The ground-state spin of Mn₆Cr₂ as an 8-site fragment of the triangular lattice

Sites 1, 6 are Cr³⁺ (s = 3/2); sites 2, 3, 4, 5, 7, 8 are Mn²⁺ (s = 5/2). H = Σ J Sᵢ·Sⱼ over 10 bonds (model values, cm⁻¹):
J = 12 on 1–2, 1–4, 4–6, 6–7
J = 4 on 2–3, 2–4, 3–5, 4–7, 5–8, 7–8
Without diagonalizing, which total spin from 0 to 18 has the least energy E(S)? M is the total Sᶻ.

Bounds are rounded outwards (lower ones down, upper ones up). Differences and the percentage come from the printed bounds.

Lieb–Mattis fails on the loop 1–2–4–1, with its 3 antiferromagnetic bonds. A best collinear state turns 2, 4, 5, 7 down and frustrates 2–4, 4–7, for an energy −330 + 2×50 = −230 and |M| = 2.

S(A) sums the spins on the sites A, and a ⊗ b → c gives the sizes of two spins and of their sum. In a coupled state Sᵢ acts as gᵢS(A) (projection theorem), with g = 1 at first. Joining A to B adds the energy K times the product S(A)·S(B), where K = Σ J gᵢgⱼ over the bonds between them:
  Align S(2,4) to 5: g = 1/2, inner bonds 4×6.25 = 25.
  Align S(3,8) to 5: g = 1/2.
  S₁ with S(2,4), 3/2 ⊗ 5 → 7/2: product (15.75 − 3.75 − 30)/2 = −9, K = 2×12×(1/2) = 12, energy −108; g scales by (3.75 − 9)/15.75 = −1/3 and 4/3.
  S(1,2,4) with S₇, 7/2 ⊗ 5/2 → 6: product (42 − 15.75 − 8.75)/2 = 8.75, K = 4×(2/3) = 8/3, energy 70/3; g scales by (15.75 + 8.75)/42 = 7/12 and 5/12.
  S(1,2,4,7) with S₆, 6 ⊗ 3/2 → 9/2: product (24.75 − 42 − 3.75)/2 = −10.5, K = 12×(7/18) + 12×(5/12) = 29/3, energy −101.5; g scales by (42 − 10.5)/24.75 = 14/11 and −3/11.
  S(1,2,4,6,7) with S₅, 9/2 ⊗ 5/2 → 7: product (56 − 24.75 − 8.75)/2 = 11.25, K = 0, energy 0; g scales by (24.75 + 11.25)/56 = 9/14 and 5/14.
  S(1,2,4,5,6,7) with S(3,8), 7 ⊗ 5 → 2: product (6 − 56 − 30)/2 = −40, K = 4×(7/22)×(1/2) + 2×4×(5/14)×(1/2) + 4×(15/44)×(1/2) = 423/154, energy −8460/77.
So min E ≤ 25 − 108 + 70/3 − 101.5 − 8460/77 < −271.03, with S = 2. A matrix-product state certifies E(1) ≤ −283.11. Any sector with a lower bound above that is out.

Split H − 24M into solvable pieces, whose minima add up to a lower bound. M′ is a piece's own M:
  1.5 S₁·S₂ − 3M′ is least at 3/2 ⊗ 5/2 → 1: 1.5×(−5.25) − 3×1 = −10.875; likewise S₆·S₇
  2 S₂·S₃ − 6M′ is least at 5/2 ⊗ 5/2 → 2: 2×(−5.75) − 6×2 = −23.5; likewise S₇·S₈
  4 S₃·S₅ − 12M′ is least at 5/2 ⊗ 5/2 → 2: 4×(−5.75) − 12×2 = −47; likewise S₅·S₈
  4.5 S₁·S(2,4) is least at 3/2 ⊗ 5 → 7/2: 4.5×(−9) = −40.5; likewise S₆·S(4,7)
  2 S₂·S(1,3) − 6M′ is least at 5/2 ⊗ 4 → 5/2: 2×(−10) − 6×(5/2) = −35; likewise S₇·S(6,8)
  3.5 S₄·S(1,6) − 6M′ is least at 5/2 ⊗ 3 → 3/2: 3.5×(−8.5) − 6×(3/2) = −38.75
  2 S(1,2,4)² − 9M′ is least at spin 3/2: 2×3.75 − 9×(3/2) = −6; likewise S(4,6,7)²
Bonds in several pieces get their full J: 4.5 + 4 + 2 + 1.5 = 12 on 1–2; 4.5 + 4 + 3.5 = 12 on 1–4; 2×2 = 4 on 2–3 (and bonds equivalent by symmetry). The pieces' fields total 9 + 2×6 + 3 = 24 on 1, 2, 6, 7; 12 + 2×6 = 24 on 3, 8; 2×9 + 6 = 24 on 4; 2×12 = 24 on 5. Subtract the squares' s(s+1) terms, 85. The sum is −2×10.875 − 2×23.5 − 2×47 − 2×40.5 − 2×35 − 38.75 − 2×6 − 85 = −449.5, so at M = S, E(S) ≥ −449.5 + 24S. That reaches −283.11 at S ≈ 6.93, and excludes S ≥ 7.

A moment bound minimizes ⟨H⟩ requiring only ⟨O†O⟩ ≥ 0 for spin polynomials O of a given degree (at degree 3, scalars and vectors on connected sites), and that S² acts as S(S+1) in the moments used. Optimality adds two facts about a sector's lowest state: ⟨[H, Sᵢ·Sⱼ×Sₖ]⟩ = 0, and ⟨[O, [H, O]]⟩ ≥ 0 for O = Σ c Sᵢ·Sⱼ. Certified bounds on E(S) (costs are for S = 1), with a dash where one wasn't run:
S | multiplets | degree 1 (16 moments, <0.1 s) ≥ | degree 2 (230, <0.1 s) ≥ | + optimality (230, 0.3 s) ≥ | + degree 3 (795, 0.9 s) ≥ | trial ≤
0 | 1476 | −333.50 | −282.37 | −281.44 | −278.99 | −278.09
1 | 4240 | −344.12 | −285.99 | −285.43 | −283.53 | −283.11
2 | 6480 | −343.02 | −285.00 | −284.55 | −283.25 | −283.02
3 | 7960 | −336.11 | −278.55 | – | – | –
4 | 8584 | −326.34 | −268.91 | – | – | –
5 | 8401 | −313.65 | −256.26 | – | – | –
6 | 7575 | −297.95 | −240.57 | – | – | –
The spins not listed are already excluded.

Degree 1 removes none; degree 2 removes S = 0 and 3 to 6; optimality removes none; degree 3 removes none. E(1) is enclosed to 0.42 cm⁻¹ (0.15% of 283.11). The bounds don't decide between S = 1 and 2. The trial energy for S = 2 is 0.09 cm⁻¹ above that for 1, and E(2) is enclosed to 0.23.

Uncertified mean ⟨Sᶻᵢ⟩ at M = S = 1 in the last relaxation (trial state in brackets): −0.67 (−0.67) on {1,6}, 1.18 (1.22) on {2,7}, −1.09 (−1.11) on {3,8}, 0.97 (0.94) on {4}, 1.18 (1.20) on {5}. Over all sites they add up to M, apart from rounding.